First hole band in a continuum model of alternately twisted trilayer WSe₂ at 2.5°, with a 2 meV bias

Take a moiré period of 7.6 nm and a mass of 0.43 mₑ, rounded so that a wave p = (h, j), in reciprocal vectors 60° apart, costs 81|p|² = 81(h² + hj + j²) meV. Summing over g = (1, 0), (−1, 1), (0, −1), and with illustrative couplings, one valley's holes see −16 Σ cos(g·r + 145°) + 1 in layer 1, −32 Σ cos(g·r − 145°) in layer 2 and −16 Σ cos(g·r + 145°) − 1 in layer 3. Tunnelling out of layer 2 multiplies by −9 Σ exp(iq·r), over q = (−1/3, −1/3), (2/3, −1/3), (−1/3, 2/3). Bloch vector k has p = k + G + K in layers 1 and 3 and k + G − K in layer 2, with K = (1/3, 1/3). G is any reciprocal vector. With bands E₁(k) ≤ E₂(k) ≤ …, bound the first one's width W and the gap Δ = min E₂ − max E₁, and test whether the band is topological.

Bounds not marked as approximate are rounded outwards (lower ones down, upper ones up), scaled squared distances up and margins down. Percentages and bounds on W and Δ come from the printed numbers.

The potential is at least −87.1 and the tunnelling at most 38.2 in norm, so H ≥ 81|p|² − 125.3. Using that on the waves beyond a cutoff, in the Schur complement, gives a lower matrix to set against Ritz's. At Γ and ±K, combine each wave with its turns by 120°, which takes (1, 0) to (−1, 1), and by 240°, weighted by 1, ωᵐ and ω²ᵐ, with ω = exp(2πi/3). H conserves this rotation index m, and the waves with |p|² ≤ 1/3 give these small matrices:

k | m | layer: diagonal entry | size of coupling | lowest level ≤ | with more waves
Γ | 0 | 1: 27 + 1 − 16 cos 145° ≈ 41.11; 2: 27 − 32 cos 145° ≈ 53.21; 3: 27 − 1 − 16 cos 145° ≈ 39.11 | 18, 18 | 20.35 | [17.88, 17.89]
Γ | 1 | 1: 27 + 1 − 16 cos 265° ≈ 29.394; 2: 27 − 32 cos 265° ≈ 29.789; 3: 27 − 1 − 16 cos 265° ≈ 27.394 | 9, 9 | 16.31 | [11.80, 11.81]
Γ | 2 | 1: 27 + 1 − 16 cos 25° ≈ 13.499; 2: 27 − 32 cos 25° ≈ −2.002; 3: 27 − 1 − 16 cos 25° ≈ 11.499 | 9, 9 | −9.41 | [−16.33, −16.32]
K | 0 | 1: 27 + 1 − 16 cos 145° ≈ 41.11; 2: 0; 3: 27 − 1 − 16 cos 145° ≈ 39.11 | 9√3, 9√3 | −9.75 | [−23.58, −23.57]
K | 1 | 1: 27 + 1 − 16 cos 25° ≈ 13.50; 3: 27 − 1 − 16 cos 25° ≈ 11.50 | 0 | 11.50 | [6.11, 6.12]
K | 2 | 1: 27 + 1 − 16 cos 265° ≈ 29.394; 3: 27 − 1 − 16 cos 265° ≈ 27.394 | 0 | 27.40 | [21.05, 21.06]
−K | 0 | 1: 1; 2: 27 − 32 cos 145° ≈ 53.21; 3: −1 | 9√3, 9√3 | −8.05 | [−11.76, −11.75]
−K | 1 | 2: 27 − 32 cos 25° ≈ −2.00 | – | −2.00 | [−14.91, −14.90]
−K | 2 | 2: 27 − 32 cos 265° ≈ 29.79 | – | 29.79 | [20.86, 20.87]

In the whole zone |k| ≤ 1/√3, and one lower matrix serves for all levels below 10 if the omitted waves lie higher:

waves | omitted waves at least | upper − lower for E₁ and E₂ at the corners
36 | 81(√(13/3) − 1/√3)² − 125.3 ≈ 58 | up to about 5.1
63 | 81(√(19/3) − 1/√3)² − 125.3 ≈ 179 | up to about 0.14
108 | 81(√(31/3) − 1/√3)² − 125.3 ≈ 438 | up to about 0.00093

The rotations and a mirror with complex conjugation leave 1/6 of the zone, a triangle with corners Γ = (0, 0), K′ = (2/3, −1/3) and K = (1/3, 1/3) (K′ is equivalent to −K). Cut it into cells, and let μ ≤ E₁ be the lower matrix's least eigenvalue. For any point c, μ − 81|k − c|² is concave in k, so its least value at the corners bounds the whole cell. With rounded entries, four triangles give E₁ ≥ −26.08:

corners | μ there | c | 81 × squared distance to c | least difference
Γ, (1/3, −1/6), (1/6, 1/6) | −16.33, −17.03, −20.08 | (0.18, 0.08) | 4.31, 3.77, 0.53 | −20.80
(1/6, 1/6), (1/3, −1/6), K | −20.08, −17.03, −23.59 | (0.33, 0.16) | 2.08, 8.56, 2.49 | −26.08
(1/3, −1/6), (1/2, 0), K | −17.03, −20.04, −23.59 | (0.33, 0.16) | 8.56, 2.22, 2.49 | −26.08
(1/3, −1/6), K′, (1/2, 0) | −17.03, −14.91, −20.04 | (0.45, −0.05) | 3.31, 5.34, 0.61 | −20.65

From above, freeze each cell's lowest state at its centre. Its energy is convex in k, so the corners prove E₁ ≤ −10.80:

corners | frozen state's energy there
Γ, (1/3, −1/6), (1/6, 1/6) | −13.30, −14.85, −16.98
(1/6, 1/6), (1/3, −1/6), K | −19.65, −10.87, −20.51
(1/3, −1/6), (1/2, 0), K | −10.80, −19.62, −20.58
(1/3, −1/6), K′, (1/2, 0) | −14.65, −11.99, −17.15

E₂ is bounded from below like E₁, after adding to the lower matrix a large multiple of the projector on the centre's lowest state, which has rank one. Conversely, E₁ ≤ −23.579 at K, E₁ ≥ −14.901 at K′ and E₂ ≤ −11.752 at K′, so Δ ≤ 3.149 and W ≥ 8.678. The slack is the distance to that, as a share of it. Now bisect the worst cell repeatedly, each half keeping its parent's bound if that is better. Here the corner values and distances aren't rounded.

triangles, at most | min E₁ ≥ | max E₁ ≤ | min E₂ ≥ | W ≤ | slack | time
4 | −25.90 | −10.80 | −12.19 | 15.10 | 74% | 0.5 s
16 | −23.60 | −14.67 | −11.76 | 8.93 | 2.9% | 2.0 s
64 | −23.594 | −14.899 | −11.753 | 8.695 | 0.20% | 2.8 s

So 8.678 ≤ W ≤ 8.695 and 3.146 ≤ Δ ≤ 3.149 meV. The band is isolated, with Δ/W ≥ 0.36, and has m = 2, 0 and 1 at Γ, K and −K. Up to sign, their sum is the Chern number modulo 3, so that is a multiple of 3, perhaps zero.

As the phase varies from its 145°, these are the lowest state's m and the least margin by which it lies below the next:

phase | Γ | K | −K
10° | 0, by 45 | 0, by 48 | 0, by 34
40° | 0, by 34 | 0, by 45 | 0, by 27
70° | 0, by 6.3 | 0, by 35 | 0, by 17
100° | 2, by 21 | 0, by 31 | 1, by 1.7
130° | 2, by 26 | 0, by 30 | 1, by 6.1
160° | 2, by 17 | 0, by 28 | 0, by 2.7

So bands 1 and 2 touch at Γ and −K between 70 and 100°, and at −K between 130 and 160°.